An exciton in one subband of a thick well in a magnetic field

The attraction v is the mean of 1/√(r² + z²) over a Gaussian separation z with standard deviation w = 1. In excitonic units the relative motion in the continuum plane has H = −½∇² + V, with V = −v + 0.0078125r² for equal masses and zero pseudomomentum in a field B = 0.25. Enclose E, the lowest level with angular momentum m = 2.

Bounds are rounded outwards (lower ones down, upper ones up), and coefficients so as to lower each tangent and raise the parabola. Gaps and percentages come from the printed numbers.

On radial functions, with measure r dr, H = −½(d²/dr² + (1/r)d/dr) + 2/r² + V. Near 0, v ≈ 0.7979 ln(2.119/r), and far out v ≈ 1/r − 0.5/r³. Since V ≥ −1/r, the Coulomb level with no nodes, n = 5/2, gives E ≥ −1²/(2·2.5²) = −2/25. V is convex in 1/r, so it lies above its tangent at r = 3.7, 0.3056 − 1.704/r. Hence E ≥ 0.3056 − 1.704²/(2·2.5²) ≥ 0.0733. V is concave in r², so it lies below the parabola −0.3352 + 0.01368r² that touches at r = 4.3. Its frequency is ω = √0.02736, so E ≤ −0.3352 + 3ω ≤ 0.1611.

The positive function ψ = r² (r + 25)^(85) exp(−3.64r) has
  Hψ/ψ = V − 6.6248 + 0.6/r + 317.9/(r + 25) − 3570/(r + 25)².
Interval arithmetic shows that this exceeds 0.122 everywhere, so by Barta's theorem E does too.
Some values, each from the unrounded v:
r | r·v | V | tangent | parabola | Hψ/ψ
0.1 | 0.244 | −2.44 | −16.7 | −0.335 | 3.93
0.4 | 0.554 | −1.38 | −3.95 | −0.333 | 0.473
1 | 0.790 | −0.782 | −1.40 | −0.322 | 0.139
2 | 0.913 | −0.425 | −0.546 | −0.280 | 0.127
3 | 0.954 | −0.248 | −0.262 | −0.212 | 0.127
4 | 0.972 | −0.118 | −0.120 | −0.116 | 0.124
6 | 0.987 | 0.117 | 0.0216 | 0.157 | 0.132
10 | 0.995 | 0.682 | 0.135 | 1.03 | 0.286
20 | 0.999 | 3.08 | 0.220 | 5.14 | 1.78

Temple's E ≥ ⟨H⟩ − variance/(ρ − ⟨H⟩) needs a floor ρ under all but one level of m = 2. The tangent at r = 4.7, with n = 7/2, gives 0.5096 − 2.564²/(2·3.5²) ≥ 0.2412. Counting nodes in a staircase below V gives ρ = 0.398. The trial φ = r² (1 + 0.91r)exp(−0.91r) has Hφ = r² (2.4843 − 0.3767855r)exp(−0.91r) + Vφ, so ⟨H⟩ ≈ 0.24843 − 0.26708 + 0.15283 = 0.13418, the first term being kinetic, with variance 0.00369. Subtracting 0.00369/0.264 gives E ≥ 0.120.

Lehmann's and Ritz's bounds from r² (1 + αr)exp(−αr), with a geometric sequence of α chosen afresh in each row. The moments (uncertified) are Ritz's, and the variance is that of the mixture with the highest Temple bound. Gaps are relative to the last ⟨v⟩.
functions | first α | ratio | ⟨r⟩ | ⟨v⟩ | variance | lower | upper | gap/⟨v⟩ | seconds, given the α
1 | 0.91 | – | 4.14 | 0.267 | 0.0037 | 0.120 | 0.135 | 0.056 | 0.004
2 | 1 | 1.3 | 4.07 | 0.268 | 0.0015 | 0.1244 | 0.1302 | 0.021 | 0.005
3 | 1.2 | 1.2 | 3.97 | 0.271 | 6.3e-4 | 0.1262 | 0.1279 | 0.0063 | 0.006
5 | 0.7 | 1.2 | 3.98 | 0.270 | 5.6e-5 | 0.12722 | 0.12740 | 6.7e-4 | 0.008
8 | 0.6 | 1.2 | 3.98 | 0.270 | 2.0e-5 | 0.127346 | 0.127368 | 8.1e-5 | 0.01
12 | 0.7 | 1.2 | 3.98 | 0.270 | 1.9e-7 | 0.12736310 | 0.12736377 | 2.5e-6 | 0.02
17 | 0.4 | 1.2 | 3.98 | 0.270 | 2.6e-8 | 0.127363617 | 0.127363707 | 3.3e-7 | 0.02

So 0.127363617 ≤ E ≤ 0.127363707. Half of the variance comes from r < 7.8 with one function, and from r < 6.7 with 17. Relative to ⟨v⟩, the earlier lower bounds fall short of the best upper one by 77% (Coulomb), 20% (tangent) and 2.0% (Barta).

Varying B:
B | tangent | parabola | lower | upper
0.0875 | −0.0479 | −0.0053 | −0.03199 | −0.03198
0.175 | 0.012 | 0.0794 | 0.04844 | 0.04847
0.25 | 0.0733 | 0.1611 | 0.12736 | 0.12737
0.35 | 0.1618 | 0.2768 | 0.24033 | 0.24034
0.7 | 0.501 | 0.7137 | 0.67062 | 0.67063